Barta's bound for the XXZ model on a 9-site fragment of the face-centred cubic lattice

For 9 spins 1/2, H = Σ (−SᵢˣSⱼˣ − SᵢʸSⱼʸ + 2 SᵢᶻSⱼᶻ) over 16 bonds: 1–3, 1–4, 1–6, 1–8, 2–5, 2–7, 2–9, 3–5, 3–7, 3–8, 4–6, 4–8, 5–7, 5–9, 6–8, 7–9. Bound the lowest energy E with total Sᶻ = 1/2, and the step from E to the lowest energy with Sᶻ = 3/2.

Bounds are rounded outwards (lower ones down, upper ones up) unless marked “about”, and the stars' minima are rounded down. Errors and the step's range come from the printed bounds.

Every exchange element is −1/2, though the graph has odd loops, so E ≥ min Hψ/ψ for any ψ > 0 on the 126 configurations with 4 spins down. If a counts antiparallel bonds, ψ = 1 has Hψ/ψ = 8 − 1.5a. As a is at most 12 and averages 16×2×4×5/(9×8) = 80/9, −10 ≤ E ≤ −5.333.

Take ψ = tᵃ with t = 1.43. Exchanging an antiparallel bond's spins adds −½t^(the change in a) to the diagonal energy. The worst configuration at each a:
a | configurations | down spins of the worst | Hψ/ψ
12 | 1 | {1,5,7,8} | −4 − ½(8t⁻¹ + 4t⁻⁴) ≥ −7.276
11 | 12 | {1,4,5,7} | −3 − ½(t + 2 + 5t⁻¹ + 3t⁻²) ≥ −7.197
10 | 38 | {4,5,6,7} | −2 − ½(4t + 2 + 4t⁻¹) ≥ −7.259
9 | 36 | {3,4,5,7} | −1 − ½(2t² + 4t + 1 + 2t⁻¹) ≥ −7.105
8 | 21 | {1,3,5,7} | −½(t⁴ + 6t + 1) ≥ −6.881
7 | 8 | {1,2,4,6} | 1 − ½(t⁴ + 4t + 2) ≥ −4.951
6 | 4 | {1,3,4,6} | 2 − ½(2t² + 1 + 2t⁻¹ + t⁻⁴) ≥ −1.364
5 | 4 | {2,3,5,7} | 3 − ½(2t⁴ + 2t + 1) ≥ −3.112
2 | 2 | {1,4,6,8} | 6 − ½(2t⁴) ≥ 1.818
So E ≥ −7.276. Raising t worsens the row a = 10, and lowering it a = 12. Numerically, those values of a hold 41% and 9.8% of the true state's weight.

For comparison, a star of d bonds with Sᶻ = m has its lowest level at −Δ/4 − ½√((d+1)²/4 + (Δ² − 1)m²) if |m| ≤ (d − 1)/2, where Δ = 2 is the zz coupling. Its polarized states, at Δd/4, lie higher. H is half the sum of the stars of 3 and 4 bonds around every site, with the minima −0.5 − ½√(2² + 3×1²) and −0.5 − ½√(2.5² + 3×1.5²), so E ≥ ½(−4×1.823 − 5×2.303) = −9.4035.

The eigenvector certifies −6.86918 ≤ E ≤ −6.86917. Barta's and Rayleigh's bounds, each optimized, with parameters counted after symmetry and errors relative to that upper end:
  tᵃ (1 parameter): −7.263 (5.7%) and −6.675 (2.8%)
  a factor per bond and site (6 parameters): −6.934 (0.94%) and −6.8677 (0.021%)
  + pairs at distance 2 (7 parameters): −6.931 (0.90%) and −6.8677 (0.021%)
  + all pairs (7 parameters): −6.931 (0.90%) and −6.8677 (0.021%)
Rayleigh's best t is about 1.641, and at its unrounded value Barta's bound is about −9.1.

With 3 spins down, such functions give [−5.241, −5.2098]. So by them alone the step lies between −5.241 + 6.8677 = 1.6267 and −5.2098 + 6.931 = 1.7212. That sector's eigenvector certifies [−5.21102, −5.21101], and the two eigenvectors narrow the difference to [1.65815, 1.65817].